Bounds on the spin states of a linear trimer of face-sharing t₂g ions with 15 electrons

The cluster has nine orbitals and 15 electrons, with model parameters in eV:
- ions A, B and C: orbitals a, e and e′ at ε = 0, with e and e′ raised by 0.5; U = 5, J = 0.8
Each atom has Σ εᵢnᵢ + U Σ nᵢ↑nᵢ↓, plus Kanamori's (U − 5J/2)nᵢnⱼ − 2J Sᵢ·Sⱼ + J(c†ᵢ↑c†ᵢ↓cⱼ↓cⱼ↑ + h.c.) for each pair of its orbitals. The hopping −t Σσ (c†ᵢσ cⱼσ + h.c.) has t = 0.8 for A(a)–B(a) and B(a)–C(a); t = −0.2 for A(e)–B(e), A(e′)–B(e′), B(e)–C(e) and B(e′)–C(e′).

E(S) is this finite model's lowest energy with total spin S, measured from 106.5 eV, the rounded minimum without hopping. Which spin is lowest, and how much of the Hilbert space does a proof need?

Bounds are rounded outwards (lower ones down, upper ones up, after a tiny safety margin that can shift even round values). Unless stated otherwise, differences and percentages come from the printed numbers.

Write n(s) for an atom with n electrons and spin s. The atomic multiplets used below are
- A, B and C: 4(1) at 20.6 and 21.1; 4(0) at 22.2, 22.7, 22.764 and 25.036; 5(1/2) at 35.5 and 36; 6(0) at 53

Sort the states of spin S into classes by the multiplet on each atom, merging classes that differ by a symmetry of the bond pattern. If a state's parts have lengths xₖ, then ⟨H⟩ ≥ Σ fₖxₖ² − 2Σ τₖₗxₖxₗ, where fₖ is class k's atomic energy and τₖₗ, for l < k, is the norm of the hopping between two classes. So this comparison matrix's lowest eigenvalue bounds E(S) from below. H also conserves the parity of the electron count in each of {A(a), B(a), C(a)}, {A(e), B(e), C(e)} and {A(e′), B(e′), C(e′)}, so each parity sector can have its own matrix, and E(S) is at least the least of their bounds. Numerically a lowest state lies in (even, even, odd) for S = 1/2 and (even, odd, even) for S = 3/2. There the matrix has 25 classes for S = 1/2 and nine classes for S = 3/2, of which the table lists the main ones.

class | A B C | f | τ to earlier rows, S = 1/2 | τ to earlier rows, S = 3/2 | x² at the bound, S = 1/2 | true weight
1 | 5(1/2) 5(1/2) 5(1/2) | 0 | – | – | 0.795 | 0.967
2 | 5(1/2) 5(1/2) 5(1/2) | 36 + 35.5 + 36 − 106.5 = 1 | – | – | 0.012 | 0.00004
3 | 5(1/2) 5(1/2) 5(1/2) | 36 + 36 + 35.5 − 106.5 = 1 | – | – | 0.110 | 0.0008
4 | 5(1/2) 6(0) 4(1) | 2.6 | 0.316 to 1 | 0.346 to 1 | 0.010 | 0.012
5 | 6(0) 4(1) 5(1/2) | 2.6 | 0.316 to 1 | 0.346 to 1 | 0.011 | 0.013
6 | 5(1/2) 6(0) 4(1) | 3.6 | 0.245 to 2, 0.800 to 3 | 0.283 to 2, 0.800 to 3 | 0.008 | 0.00005
7 | 6(0) 4(1) 5(1/2) | 3.6 | 0.980 to 2, 0.200 to 3 | 1.13 to 2, 0.200 to 3 | 0.004 | 0.00002
8 | 5(1/2) 6(0) 4(0) | 4.2 | 0.346 to 1 | no such state | 0.005 | 0.002
9 | 6(0) 4(0) 5(1/2) | 4.2 | 0.346 to 1 | no such state | 0.006 | 0.003
10 | 5(1/2) 6(0) 4(0) | 4.764 | 0.233 to 1, 0.764 to 3 | no such state | 0.009 | 0.0007
11 | 6(0) 4(0) 5(1/2) | 4.764 | 0.233 to 1, 0.764 to 3 | no such state | 0.011 | 0.0007
12 | 5(1/2) 6(0) 4(0) | 5.2 | 0.245 to 2, 0.800 to 3 | no such state | 0.003 | <10⁻⁵
13 | 5(1/2) 6(0) 4(0) | 7.036 | 0.214 to 1, 0.834 to 3 | no such state | 0.004 | 0.0001
14 | 6(0) 4(0) 5(1/2) | 7.036 | 0.214 to 1, 0.834 to 3 | no such state | 0.005 | 0.0001
the rest | … | … | … | … | 0.007 | 0.0005

With their entries unrounded, the whole matrices' lowest eigenvalues are at least −0.2146 and −0.0903. Next, keep all states below a cut in f. Alone they give an upper bound. Keeping their coupling to the rest, whose own block is replaced by floors from its comparison matrix, gives a lower bound. For S = 1/2 the cuts keep 40, 66, 198 and 216 of 240 states. The last row is a verified diagonalization, and the others took 0.4 s in all.

method | E(1/2) | E(3/2)
classes by charge alone | ≥ −1.2292 | ≥ −0.8854
classes by multiplet | ≥ −0.2459 | ≥ −0.0903
classes by multiplet and parity | ≥ −0.2221 | ≥ −0.0903
cut at 1 eV | [−0.223, 0.001] | [−0.0903, 0.0001]
cut at 3 eV | [−0.223, −0.075] | [−0.0903, −0.0902]
cut at 6 eV | [−0.0980, −0.0966] | [−0.0903, −0.0902]
cut at 10 eV | [−0.0980, −0.0975] | [−0.0903, −0.0902]
all states | [−0.09793, −0.09792] | [−0.09021, −0.09020]

For S = 1/2 the multiplet bound in the sector shown misses the last row's upper end by 0.11668 eV, or 119% of |E(1/2)|, which measures the gain from hopping. Making the true state's couplings between classes all negative accounts for 8% of the unrounded slack; that part is interference around loops of classes. The ground state is a doublet, and the quartet is 7.71 to 7.73 meV higher. Given its upper bound, the rows down to classes by multiplet already exclude the other spin shown.

With every hopping scaled, the bound by multiplet and parity and a numerical eigenvector give these brackets.

factor | E(1/2) | E(3/2) | width/|E(1/2)|
0.25 | [−0.0107, −0.0061] | [−0.00577, −0.00576] | 75%
0.5 | [−0.044, −0.024] | [−0.02295, −0.02294] | 83%
1.5 | [−0.996, −0.603] | [−0.59137, −0.59136] | 65%
2 | [−2.099, −1.571] | [−1.22809, −1.22808] | 34%